A sum of squares for a Heisenberg magnet on a wheel with six spokes

Site i has spin sᵢ and spin vector Sᵢ (ħ = 1). Enclose the lowest eigenvalue E₀ of
  H = S₁·S₂ + S₁·S₆ + 2S₁·S₇ + S₂·S₃ + 2S₂·S₇ + S₃·S₄ + 2S₃·S₇ + S₄·S₅ + 2S₄·S₇ + S₅·S₆ + 2S₅·S₇ + 2S₆·S₇, with all spins 1/2

Bounds are rounded outwards (lower ones down, upper ones up). Percentages come from the rounded numbers as printed.

The aim is to write the energy as a constant plus squares A†A, whose means cannot be negative. Write [i j] for 4Sᵢ·Sⱼ. For spins ½, [i j]² = 3 − 2[i j] and [i j][j k] + [j k][i j] = 2[i k]. H is unchanged by the site permutations (1 2 3 4 5 6) and (1 3)(4 6). Average the ground state over the group that these generate, and write ≃ between operators that then have equal means. Let K = 4H ≃ 6[1 2] + 12[1 7], and take
  A₁ = 5 + [2 3] + [3 4] − 2[3 5] − [3 6]
    A₁² = 46 + 8[2 3] + 8[3 4] − 28[3 5] − 12[3 6] + 2[2 4] − 4[2 5] − 2[2 6] − 4[4 5] − 2[4 6] + 4[5 6] ≃ 46 + 16[1 2] − 30[1 3] − 16[1 4]
  A₂ = 4 + [1 7] + [2 7] + [3 7] + [4 7] + [5 7] + [6 7]
    A₂² = 34 + 6[1 7] + 6[2 7] + 6[3 7] + 6[4 7] + 6[5 7] + 6[6 7] + 2[1 2] + 2[1 3] + 2[1 4] + 2[1 5] + 2[1 6] + 2[2 3] + 2[2 4] + 2[2 5] + 2[2 6] + 2[3 4] + 2[3 5] + 2[3 6] + 2[4 5] + 2[4 6] + 2[5 6] ≃ 34 + 36[1 7] + 12[1 2] + 12[1 3] + 6[1 4]
Let W = 3A₁² + 8A₂², and compare it with the energy term by term:
operator | coefficient in W | in 24K
[1 2] | 3·16 + 8·12 = 144 | 144
[1 7] | 8·36 = 288 | 288
[1 3] | 3·(−30) + 8·12 = 6 | 0
[1 4] | 3·(−16) + 8·6 = 0 | 0
1 | 3·46 + 8·34 = 410 | 0
So 24K ≃ W − 410 − 6[1 3]. As ⟨W⟩ ≥ 0 and each bracket is −3 or 1, 4E₀ ≥ (−410 − 6)/24 = −52/3 ≥ −17.3334.

For an upper bound, take 5a − 2b + 2c + 2d, where a = (1,2)(3,7)(4,5), b = (1,2)(3,6)(4,7), c = (2,7)(3,6)(4,5), d = (1,6)(2,3)(4,7) are products of singlets (↑↓ − ↓↑)/√2, with the free spin up. Between two of them, Sᵢ·Sⱼ is −3/4 or 3/4 times the overlap if their bonds link i to j in an odd or even number of steps, and otherwise 0. So
  ⟨a|H|a⟩ = (3/4)(−1 − 2 − 1) = −3
  ⟨a|b⟩ = 1/4, ⟨a|H|b⟩ = (3/16)(−1 + 1 − 2 − 1 − 2 + 1 + 2 + 2) = 0
  ⟨a|c⟩ = −1/4, ⟨a|H|c⟩ = (−3/16)(−1 + 1 + 2 + 1 − 2 − 2 − 1 + 2) = 0
  ⟨a|d⟩ = −1/8, ⟨a|H|d⟩ = (−3/32)(−1 − 1 − 2 − 1 + 2 + 1 − 2 − 1 − 2 + 1 + 2 + 2) = 3/16
  ⟨b|H|b⟩ = (3/4)(−1 − 2) = −9/4
  ⟨b|c⟩ = −1/4, ⟨b|H|c⟩ = (−3/16)(−1 + 2 − 2 − 1 − 2 + 2) = 3/8
  ⟨b|d⟩ = −1/2, ⟨b|H|d⟩ = (−3/8)(−1 − 1 − 1 − 2) = 15/8
  ⟨c|H|c⟩ = (3/4)(−2 − 1) = −9/4
  ⟨c|d⟩ = 1/8, ⟨c|H|d⟩ = (3/32)(−1 − 1 + 2 − 1 − 2 − 1 + 2 − 1 − 2 − 1 + 2 − 2) = −9/16
  ⟨d|H|d⟩ = (3/4)(−1 − 1 − 2) = −3
and ⟨H⟩ = [25·(−3) + 20·(3/16) + 4·(−9/4) − 8·(3/8) − 8·(15/8) + 4·(−9/4) + 8·(−9/16) + 4·(−3)]/[25 − 20·(1/4) + 20·(−1/4) + 20·(−1/8) + 4 − 8·(−1/4) − 8·(−1/2) + 4 + 8·(1/8) + 4] = −55/14 ≤ −3.9285.

Hence −4.3334 ≤ E₀ ≤ −3.9285, a gap of 10% of the trial energy's depth below the spectrum's mean (at 0). Numerically (uncertified) E₀ ≈ −4.1180, so the lower bound has 53% of the slack.